Quantum Max Cut on a graph with 6 vertices and 7 edges

On 6 qubits, hᵢⱼ = (1 − SWAPᵢⱼ)/2 projects on a singlet. Bound the top eigenvalue λ of Σ hᵢⱼ over the 7 edges 1–2, 2–3, 2–4, 2–5, 3–4, 4–5, 5–6.

Bounds are rounded outwards (lower ones down, upper ones up). Percentages come from the printed bounds, and the share of λ that the matching achieves is rounded down.

Any state's score bounds λ from below. A maximum cut, {1,3,5} | {2,4,6}, misses 2–4, and scores 6/2 as a product state. Singlets on the matching 1–2, 3–4, 5–6 leave 1/4 on the other edges, and score 3 + 4/4 = 4.

From above, a star of d edges has Σh ≤ (d+1)/2, so the positive parts of 2⟨h⟩ − 1 form a fractional matching. Its dual, yᵢ + yⱼ ≥ 1 with y = 1 on {2,4,5} (0 elsewhere), gives λ ≤ (7 + 3)/2 = 5.

Squares of Hermitian operators are nonnegative, and expand by h² = h and {hᵢⱼ, hᵢₖ} = (hᵢⱼ + hᵢₖ − hⱼₖ)/2.
  (7 − 6h₁₂ − h₂₃ − 2h₂₅)² = 49 − 39h₁₂ − 9h₂₃ − 17h₂₅ − 3h₁₃ − 6h₁₅ − h₃₅, weight 7
  (4 − h₂₄ − 3h₃₄ − 2h₄₅)² = 16 − 4.5h₂₄ − 10.5h₃₄ − 8h₄₅ − 1.5h₂₃ − h₂₅ − 3h₃₅, weight 7
  (6 − 2h₂₅ − 3h₄₅ − 4h₅₆)² = 36 − 13h₂₅ − 18h₄₅ − 22h₅₆ − 3h₂₄ − 4h₂₆ − 6h₄₆, weight 14
  (3 − 2(h₂₃ + h₂₄ + h₃₄))² = 9 − 6(h₂₃ + h₂₄ + h₃₄), weight 39
The weighted sum is ≥ 0, with constant 7×49 + 7×16 + 14×36 + 39×9 = 1310. Dropping non-edges, each coefficient of −h should reach 308:
  1–2: 7×39 = 273, short by 35
  2–3: 7×9 + 7×1.5 + 39×6 = 307.5, short by 0.5
  2–4: 7×4.5 + 14×3 + 39×6 = 307.5, short by 0.5
  2–5: 7×17 + 7×1 + 14×13 = 308
  3–4: 7×10.5 + 39×6 = 307.5, short by 0.5
  4–5: 7×8 + 14×18 = 308
  5–6: 14×22 = 308
Since h ≤ 1, λ ≤ (1310 + 36.5)/308 < 4.3718.

Diagonalization certifies 4.24464 ≤ λ ≤ 4.24465. Measured from the lower end, the stars are 18% off and these squares 3.0%. At level k of a hierarchy, a semidefinite program finds the best sum of squares of degree-k polynomials in Paulis or swaps:
  Pauli level 1 (15 moments): λ ≤ 5.5001, 30% off
  swap level 1 (60 moments): λ ≤ 4.2462, 0.037% off
  Pauli level 2 (60 moments): λ ≤ 4.24465, <0.001% off
  swap level 2 (75 moments, 0.3 s): λ ≤ 4.24465, <0.001% off

Total spin 3 scores 0. For each lower total spin S, the top eigenvalue, and its bound from swap level 1 with ⟨hS²⟩ = S(S+1)⟨h⟩ imposed:
  S = 2, irrep [5,1], dimension 6 − 1 = 5: x/2 ≈ 2.557, where x³ − 9x² + 23x − 16 = 0; bound 2.558
  S = 1, irrep [4,2], dimension 15 − 6 = 9: 3.815; bound 3.839
  S = 0, irrep [3,3], dimension 20 − 15 = 5: x/2 ≈ 4.245, where x³ − 18x² + 101x − 172 = 0; bound 4.245
Only S = 0 has a bound reaching λ.

By the printed squares alone, the matching achieves 4/4.3718 ≥ 91.4% of λ.